The one-dimensional exponential model of H₅⁺

Four electrons on a continuous line repel by w(r) = exp(−r/2), in atomic units. Fixed nuclei of charges 1, 1, 1, 1 and 1 at x = −3, −1.5, 0, 1.5 and 3 attract each with v(x) = −exp(−|x + 3|/2) − exp(−|x + 1.5|/2) − exp(−|x|/2) − exp(−|x − 1.5|/2) − exp(−|x − 3|/2). E is the lowest triplet. Nuclear repulsion is not included.

Bounds, including those on v, orbital energies and Onsager's cost, are rounded outwards (lower ones down, upper ones up). Gaps and the percentage recovered come from the printed numbers.

Cutting the line at ±12 with Neumann conditions can only lower E, and v ≥ −0.021 outside. With one, two, three or four electrons out there, their repulsion dropped and the rest bounded as below, the energy is at least −4.817 − 0.021 = −4.838, −3.715 − 2 × 0.021 = −3.757, −2.103 − 3 × 0.021 = −2.166 or −4 × 0.021 = −0.084. So a lower bound for |x| < 12 holds on the whole line, up to −4.838.

At the nuclei, v(0) = −exp(−1.5) − exp(−0.75) − 1 − exp(−0.75) − exp(−1.5) = −2.391, v(1.5) = −exp(−2.25) − exp(−1.5) − exp(−0.75) − 1 − exp(−0.75) = −2.273 and v(3) = −exp(−3) − exp(−2.25) − exp(−1.5) − exp(−0.75) − 1 = −1.851. Inside the cuts, orbitals 1 to 5 have energies of at least −2.103, −1.758, −1.390, −1.010, −0.653. Dropping w gives E ≥ −2 × 2.103 − 1.758 − 1.390 = −7.354.

Onsager: w is positive definite, so the four electrons with countercharges 0.6, 0.7, 0.8, 0.7 and 0.6 at −3, −1.5, 0, 1.5 and 3 have energy ≥ 0, self-terms included. In place of their repulsion, v becomes −0.4 exp(−|x + 3|/2) − 0.3 exp(−|x + 1.5|/2) − 0.2 exp(−|x|/2) − 0.3 exp(−|x − 1.5|/2) − 0.4 exp(−|x − 3|/2), at a cost of ½(4 + 0.6² + 0.7² + 0.8² + 0.7² + 0.6²)w(0) + 1.96w(1.5) + 1.45w(3) + 0.84w(4.5) + 0.36w(6) ≤ 4.526. The new levels inside the cuts give E ≥ −2 × 0.590 − 0.434 − 0.230 − 4.526 = −6.370, recovering 50% of w's effect (about 1.98).

A preliminary trial state gives E ≤ −5.36. Bazley's inequality w ≥ P[P(w + c)⁻¹P]⁻¹P − c holds for any projection P and shift c > 0. If P keeps the orbital products with energy under the cutoff −5.36 + 6c, all others stay at or above −5.36, and a finite matrix gives the bound. Projected singly, the pairs in the orbitals (1,1,2,3), even or odd under exchange, would trade means for harmonic means:
pair | number | ⟨w⟩ | 1/⟨1/(w + 0.02)⟩ − 0.02
(1,1) even | 1 | 0.566 | 0.443
(1,2) odd | 1.5 | 0.438 − 0.137 ≈ 0.301 | 0.227
(1,2) even | 0.5 | 0.438 + 0.137 ≈ 0.575 | 0.456
(1,3) odd | 1.5 | 0.374 − 0.064 ≈ 0.310 | 0.236
(1,3) even | 0.5 | 0.374 + 0.064 ≈ 0.438 | 0.234
(2,3) odd | 1 | 0.372 − 0.131 ≈ 0.241 | 0.125
First order is about −7.354 + 0.566 + 1.5 × 0.301 + 0.5 × 0.575 + 1.5 × 0.310 + 0.5 × 0.438 + 0.241 ≈ −5.124. The cutoff −5.24 keeps 64 triplets and gives −5.411. The best trial state's main configurations in the first eight orbitals have these uncertified weights.
orbitals | energy | in that matrix's lowest state | in the best trial state
(1,1,2,3) | −2 × 2.103 − 1.758 − 1.390 = −7.354 | 0.7043 | 0.7025
(1,1,3,4) | −2 × 2.103 − 1.390 − 1.010 = −6.606 | 0.1287 | 0.1287
(1,1,2,5) | −2 × 2.103 − 1.758 − 0.653 = −6.617 | 0.1108 | 0.1089
(1,2,3,3) | −2.103 − 1.758 − 2 × 1.390 = −6.641 | 0.0172 | 0.0177
(1,2,2,4) | −2.103 − 2 × 1.758 − 1.010 = −6.629 | 0.0123 | 0.0124
(1,1,4,5) | −2 × 2.103 − 1.010 − 0.653 = −5.869 | 0.0103 | 0.0098
(2,2,3,4) | −2 × 1.758 − 1.390 − 1.010 = −5.916 | 0.0072 | 0.0070
all others | – | 0.0092 | 0.0130

Rayleigh–Ritz with walls at ±12 gives upper bounds, and gaps are relative to w's effect, 1.98.
c | cutoff | Neumann states | lower | upper | gap | time
0.02 | −5.24 | 64 | −5.411 | −5.364 | 2.4% | 0.10 s
0.15 | −4.46 | 193 | −5.384 | −5.371 | 0.66% | 0.17 s
0.3 | −3.56 | 544 | −5.3779 | −5.3727 | 0.26% | 0.39 s
At the fixed cutoff −4.46, c = 0.0075 gives −5.390, c = 0.075 gives −5.386, c = 0.15 gives −5.384 and c = 0.165 gives only the omitted states' −4.46 − 6 × 0.165 = −5.45. Altogether −5.3779 ≤ E ≤ −5.3727.

Moving the five nuclei gives:
spacings | nuclear repulsion | that plus E
0.5, 0.5, 0.5, 0.5 | 4w(0.5) + 3w(1) + 2w(1.5) + w(2) = 6.2474 | [−1.1336, −1.1281]
1, 1, 1, 1 | 4w(1) + 3w(2) + 2w(3) + w(4) = 4.1114 | [−2.1926, −2.1849]
1.5, 1.5, 1.5, 1.5 | 4w(1.5) + 3w(3) + 2w(4.5) + w(6) = 2.81944 | [−2.5585, −2.5532]
2, 2, 2, 2 | 4w(2) + 3w(4) + 2w(6) + w(8) = 1.9954 | [−2.6586, −2.6526]
3, 3, 3, 3 | 4w(3) + 3w(6) + 2w(9) + w(12) = 1.0666 | [−2.6107, −2.6074]
So along this path the total has a local minimum between (1.5, 1.5, 1.5, 1.5) and (3, 3, 3, 3).